Handy–Bessis bounds for the potential 2/r − 2r + 0.25r² (two dimensions, ℓ = 3)

A particle in two dimensions has H = p² + V(r), with V = 2/r − 2r + 0.25r² and ħ = 2m = 1. Its angular momentum is ℓ = 3. Bound the lowest level of this sector, E₀.

Bounds, including derived ones, are rounded outwards (lower ones down, upper ones up). Widths and widening factors come from the printed numbers.

The reduced radial function u obeys −u″ + Uu = Eu, with U = 8.75r⁻² + 2r⁻¹ − 2r + 0.25r², and vanishes at the origin like r^(7/2). The lowest state has no node, so μₜ = ∫rᵗ Gu dr, with G = r^(7/2), are the moments of a positive measure. For a test function Gh, (H − E)Gh = GR with
  R = −h″ − 7r⁻¹h′ + (0.25r² − 2r + 2r⁻¹ − E)h.
At E = E₀, ∫GRu dr = 0. Taking h = rᵗ gives
  0.25μₜ₊₂ − 2μₜ₊₁ − Eμₜ + 2μₜ₋₁ − t(t + 6)μₜ₋₂ = 0
With μ₀ = 1, in terms of E, μ₁ and μ₋₁,
  μ₂ = 4E + 8μ₁ − 8μ₋₁
  μ₃ = −8 + 32E + 64μ₁ + 4Eμ₁ − 36μ₋₁
  μ₄ = 256E + 16E² + 504μ₁ + 64Eμ₁ − 288μ₋₁ − 32Eμ₋₁
  μ₅ = 1984E + 256E² + 4076μ₁ + 768Eμ₁ + 16E²μ₁ − 2240μ₋₁ − 400Eμ₋₁

Their Hankel matrix must be positive, also when weighted by r⁻¹. For instance,
  μ₂ − μ₁² = 4E + 8μ₁ − 8μ₋₁ − μ₁² ≥ 0
  μ₁μ₃ − μ₂² = −16E² − 8μ₁ − 32Eμ₁ + 64Eμ₋₁ + 4Eμ₁² + 92μ₁μ₋₁ − 64μ₋₁² ≥ 0
Where that fails, some h has R > 0, which the integral above forbids at E₀. At E = −2.77,
  h = r² − 14r + 50.6
  h′ = 2r − 14
  h″ = 2
  R = 0.25r⁴ − 5.5r³ + 43.42r² − 137.98r + 96.162 + 199.2r⁻¹
R is positive for r > 0, with minimum 0.074 at r ≈ 6.91. As h > 0 too, the local energy E + R/h exceeds E, and E₀ > −2.77 (Barta).
At E = −2.3,
  h = r⁶ − 50r⁵ + 1020r⁴ − 10700r³ + 59900r² − 165300r + 165840
  h′ = 6r⁵ − 250r⁴ + 4080r³ − 32100r² + 119800r − 165300
  h″ = 30r⁴ − 1000r³ + 12240r² − 64200r + 119800
  R = 0.25r⁸ − 14.5r⁷ + 357.3r⁶ − 4828r⁵ + 38549r⁴ − 180945r³ + 447630r² − 303170r − 907568 + 1488780r⁻¹
R is positive for r > 0, with minimum 29 at r ≈ 5.63. Here h changes sign at r ≈ 2.18 and 6.88. Kept only where h < 0, so that hR < 0, the test function is a trial state of energy below E, so E₀ < −2.3.
The table has the best bounds found as more moments are used, each with an exactly checked h. Diagonalization guides the search for E. The interval's width is relative to the first excitation energy in this sector, E₁ − E₀ ≈ 1.19.

moments up to | matrix size | E₀ | width | seconds
r² | 2 | ≥ −3.52 | — | 0.02
r⁴ | 3 | ≥ −2.75 | — | 0.03
r⁶ | 4 | [−2.71, −1.98] | 0.61 | 0.03
r⁸ | 5 | [−2.57, −2.36] | 0.18 | 0.04
r¹⁰ | 6 | [−2.491, −2.431] | 0.050 | 0.04
r¹² | 7 | [−2.486, −2.4710] | 0.013 | 0.06
r¹⁴ | 8 | [−2.4754, −2.4710] | 0.0037 | 0.06
r¹⁶ | 9 | [−2.4751, −2.47397] | 9.5×10⁻⁴ | 0.08
r²⁰ | 11 | [−2.474396, −2.474343] | 4.5×10⁻⁵ | 0.1
r²⁴ | 13 | [−2.4743781, −2.4743746] | 2.9×10⁻⁶ | 0.2
r²⁸ | 15 | [−2.47437742, −2.47437726] | 1.3×10⁻⁷ | 0.2

With moments up to r¹⁰: leaving out the matrix weighted by r⁻¹ widens the interval to [−2.59, 1.52], by a factor of 69. Any positive factor may multiply both the measure and the test function, which changes the recursion. With moments up to r¹⁰, and factors scaled to the diagonalized state's size:

factor | E₀ | width
exp(−0.4r) | [−2.501, −2.465] | 0.030
exp(−r) | [−2.485, −2.456] | 0.024
exp(−2r) | [−2.487, −2.442] | 0.038
exp(−0.04r²) | [−2.485, −2.4717] | 0.011
exp(−0.1r²) | [−2.4752, −2.4733] | 0.0016
exp(−0.2r²) | [−2.474405, −2.4730] | 0.0012

With the factor exp(−0.2r²),
  R = −h″ + (0.8r − 7r⁻¹)h′ + (0.09r² − 2r + 3.2 + 2r⁻¹ − E)h
  0.09μₜ₊₂ − 2μₜ₊₁ + [0.8(t + 4) − E]μₜ + 2μₜ₋₁ − t(t + 6)μₜ₋₂ = 0
At E = −2.5,
  h = r⁶ − 19r⁵ + 160r⁴ − 720r³ + 1830r² − 2450r + 1385
  h′ = 6r⁵ − 95r⁴ + 640r³ − 2160r² + 3660r − 2450
  h″ = 30r⁴ − 380r³ + 1920r² − 4320r + 3660
  R = 0.09r⁸ − 3.71r⁷ + 62.9r⁶ − 567.1r⁵ + 2918.7r⁴ − 8347.5r³ + 10543.65r² + 4405r − 26285.5 + 19920r⁻¹
R is positive for r > 0, with minimum 0.63 at r ≈ 3.80. Also h > 0, so E₀ > −2.5.
At E = −2.4725,
  h = r⁸ − 37r⁷ + 500r⁶ − 3760r⁵ + 17000r⁴ − 48700r³ + 84630r² − 84750r + 34780
  h′ = 8r⁷ − 259r⁶ + 3000r⁵ − 18800r⁴ + 68000r³ − 146100r² + 169260r − 84750
  h″ = 56r⁶ − 1554r⁵ + 15000r⁴ − 75200r³ + 204000r² − 292200r + 169260
  R = 0.09r¹⁰ − 5.33r⁹ + 131.0725r⁸ − 1753.4825r⁷ + 14100.25r⁶ − 70384.6r⁵ + 212329.2r⁴ − 329218.25r³ + 10701.875r² + 866055.625r − 1326290.45 + 662810r⁻¹
R is positive for r > 0, with minimum 14 at r ≈ 4.17. Here h changes sign at r ≈ 0.966 and 18.9, so E₀ < −2.4725.

moments up to | E₀ with this factor | width | seconds
r² | ≥ −7.76 | — | 0.02
r⁴ | [−5.23, −1.15] | 3.4 | 0.04
r⁶ | [−3.37, −2.24] | 0.95 | 0.03
r⁸ | [−2.494, −2.447] | 0.039 | 0.04
r¹⁰ | [−2.474405, −2.4730] | 0.0012 | 0.06
r¹² | [−2.474402, −2.474360] | 3.5×10⁻⁵ | 0.06
r¹⁴ | [−2.4743787, −2.47437724] | 1.2×10⁻⁶ | 0.07
r¹⁶ | [−2.47437735, −2.47437729] | 5.0×10⁻⁸ | 0.09

Perturbation theory about the Coulomb potential −7/r, whose lowest state is r^(7/2) exp(−r), multiplies that state by 1 + h₁ + h₂ + …, with
  h₁ = (864r + 147r² − 28r³)/672
  h₂ = (3746655r² + 1084020r³ − 147105r⁴ − 34104r⁵ + 3920r⁶)/4515840
Its partial sums, of the terms as rounded, compare with the best bounds on E₀ as follows.

order | energy term | sum | (sum − nearer bound)/(E₁ − E₀)
0 and 1 | −27/14 ≈ −1.929 | −1.929 | 0.46
2 | −10683/6272 ≈ −1.703 | −3.632 | −0.97
3 | ≈ 6.681 | 3.049 | 4.6
4 | ≈ −102.014 | −98.965 | −81

Let E* be the lowest level for ℓ = 4. With test functions r^(9/2) exp(−0.2r²) h,
  R = −h″ + (0.8r − 9r⁻¹)h′ + (0.09r² − 2r + 4 + 2r⁻¹ − E)h
  0.09μₜ₊₂ − 2μₜ₊₁ + [0.8(t + 5) − E]μₜ + 2μₜ₋₁ − t(t + 8)μₜ₋₂ = 0
  μ₂ = (−400 + 100E + 200μ₁ − 200μ₋₁)/9
  μ₃ = (−81800 + 20000E + 35680μ₁ + 900Eμ₁ − 31900μ₋₁)/81
  μ₄ = (−14182000 + 3136000E + 90000E² + 6111800μ₁ + 360000Eμ₁ − 5372000μ₋₁ − 180000Eμ₋₁)/729
At E = −2.133,
  h = r⁶ − 18r⁵ + 151r⁴ − 682r³ + 1780r² − 2456r + 1475
  h′ = 6r⁵ − 90r⁴ + 604r³ − 2046r² + 3560r − 2456
  h″ = 30r⁴ − 360r³ + 1812r² − 4092r + 3560
  R = 0.09r⁸ − 3.62r⁷ + 60.523r⁶ − 543.774r⁵ + 2813.483r⁴ − 8128.546r³ + 10197.49r² + 6088.552r − 31465.825 + 25054r⁻¹
R is positive for r > 0, with minimum 0.52 at r ≈ 3.71. Also h > 0, so E* > −2.133.
At E = −2.105,
  h = r⁶ − 33r⁵ + 350r⁴ − 1900r³ + 5570r² − 8680r + 5500
  h′ = 6r⁵ − 165r⁴ + 1400r³ − 5700r² + 11140r − 8680
  h″ = 30r⁴ − 660r³ + 4200r² − 11400r + 11140
  R = 0.09r⁸ − 4.97r⁷ + 108.405r⁶ − 1202.465r⁵ + 7408.05r⁴ − 25235.7r³ + 40171.85r² + 2904.6r − 95182.5 + 89120r⁻¹
R is positive for r > 0, with minimum 8.4 at r ≈ 3.72. Here h changes sign at r ≈ 1.68 and 19.2, so E* < −2.105.
Moments up to r¹⁶ put E* in [−2.12745620, −2.12745617], and E* − E₀ in [0.34692109, 0.34692118].